Is there a gap in a weighted Motzkin chain?

Each site of an infinite chain has the states |0⟩, |u⟩, |d⟩, and H = Σhᵢ, where hᵢ acts on 2 consecutive sites as P₁ + P₂ + P₃ + P₄, with orthogonal projectors on
P₁: |0u⟩ − 2|u0⟩
P₂: |d0⟩ − 3|0d⟩
P₃: |00⟩ − 2|ud⟩
P₄: |du⟩
Bound Δ, the infimum of the positive spectrum over all finite defects and domain walls between zero-energy states.

All bounds are rounded outwards (lower ones down, upper ones up). The percentage width comes from the printed bounds, as does the percentage after “at least”, which is rounded down.

The moves conserve the count N(u) − N(d). Up to period 3, the repeating patterns on which no term acts are u and d.

Upper bounds. H maps a finite defect in such patterns only to other shapes and positions of it, and any positive level among these is at least Δ (z is the Bloch phase per step, tried at ±1). A search of hundreds of defects for low levels gave these examples:
- …ddd uuu… cannot move. On it H = 1.
- …ddd 0 ddd… only hops, in steps of 1. On it 10H = 10 − 3z − 3z⁻¹. At z = 1 this is 2/5.
- …uuu 0 uuu… only hops, in steps of 1. On it 5H = 5 − 2z − 2z⁻¹. At z = 1 this is 1/5.
- …ddd 00 uuu… reaches more than 1000 shapes. Keeping 3, 10, 40, 200, 1000 of them, always adding the narrowest neighbour (widths up to 3, 4, 6, 13, 27), and minimizing ⟨H²⟩/⟨H⟩, which ignores zero modes, gives Δ ≤ 0.838, 0.310, 0.1439, 0.14048, 0.14048.

On 3 sites, h₁+h₂ splits the strings on which it acts into connected classes:
000 0ud u0d ud0: [[4,−4,0,−4], [−4,10,−4,0], [0,−4,17,−3], [−4,0,−3,9]]/10, characteristic polynomial 625x⁴ − 2500x³ + 3125x² − 1250x + 2, eigenvalues 0.00161, 0.943, 1.06, 2.00
00u 0u0 u00 uud udu: [[2,−2,0,0,−2], [−2,5,−2,0,0], [0,−2,5,−2,0], [0,0,−2,4,0], [−2,0,0,0,9]]/5, characteristic polynomial (x − 1)(625x⁴ − 2500x³ + 3025x² − 1050x + 64), eigenvalues 0.0769, 0.445, 1, 1.55, …
00d 0d0 udd d00 dud: [[11,−3,−4,0,0], [−3,10,0,−3,0], [−4,0,8,0,0], [0,−3,0,3,−4], [0,0,0,−4,18]]/10, characteristic polynomial (x − 1)(2500x⁴ − 10000x³ + 12275x² − 4550x + 324), eigenvalues 0.0927, 0.484, 1, 1.52, …
0uu u0u uu0: [[1,−2,0], [−2,5,−2], [0,−2,4]]/5, eigenvalues 0, 3/5, 7/5
0du d0u du0: [[19,−3,0], [−3,3,−4], [0,−4,18]]/10, characteristic polynomial (x − 2)(25x² − 50x + 7), eigenvalues (5 − 3√2)/5, (5 + 3√2)/5, 2
0dd d0d dd0: [[9,−3,0], [−3,10,−3], [0,−3,1]]/10, eigenvalues 0, 7/10, 13/10
duu (and 1 more with this spectrum): 1

Lower bounds. Let εₘ be the least nonzero level of m consecutive terms with open ends. Terms more than 1 apart commute, so their products are ≥ 0, and ‖h‖ ≤ 1. Squaring the block and adding its translates, as Knabe did, then gives Δ ≥ (mεₘ − 1)/(m − 1), which no length below makes positive. More flexibly, a semidefinite program makes Σᵢⱼhᵢhⱼ/(m − |i − j|) − γΣhᵢ/m + Y⊗1 − 1⊗Y ≥ 0 on the block, where Y acts on the excited states of m − 1 terms, within each class of strings that they connect. Over all translates Y cancels and only distant products are missing, so H² ≥ γH and Δ ≥ γ.
m | largest matrix | εₘ ≥ | in the class of | unknowns in Y | γ | seconds
2 | 5 | 0.00160 | 000 | 4 | fails (≈ −0.83) | 0.03
3 | 12 | 0.0227 | 0000 | 54 | fails (≈ −0.013) | 0.05
4 | 30 | 0.0431 | 00000 | 371 | 0.102 | 0.3
5 | 76 | 0.0608 | 000000 | 2625 | 0.14024 | 7
6 | 196 | 0.0763 | 00uuuuu | – | not run | 0.2

What mattered at m = 4. Each version of that inequality is limited by a worst block state (uncertified), whose products at distance 0, 1, … add up to about the best γ, in units of its energy. With Y = 0 it has 45, 49, 5, 1% of its energy on successive terms, whereas Y forces equal shares.
version | % of its energy in the leading parts of h | products by distance | γ
Y = 0 | P₃: 49, P₄: 46, P₁: 5 | 1.000, −1.231, ≈0, ≈0 | none
no products beyond distance 1 | P₄: 47, P₃: 39, P₁: 8, P₂: 6 | 1.000, −1.299 | none
full | P₄: 50, P₃: 38, P₁: 9, P₂: 3 | 1.000, −1.213, 0.284, 0.031 | 0.102

So 0.14024 ≤ Δ ≤ 0.14048, a width of 0.17% of the upper bound. The level ε₆ ≤ 0.0764, with 45, 49, 5, 1, <1, ≈0% of its energy on successive terms, lies at least 45% below Δ: the ends put it inside the bulk gap.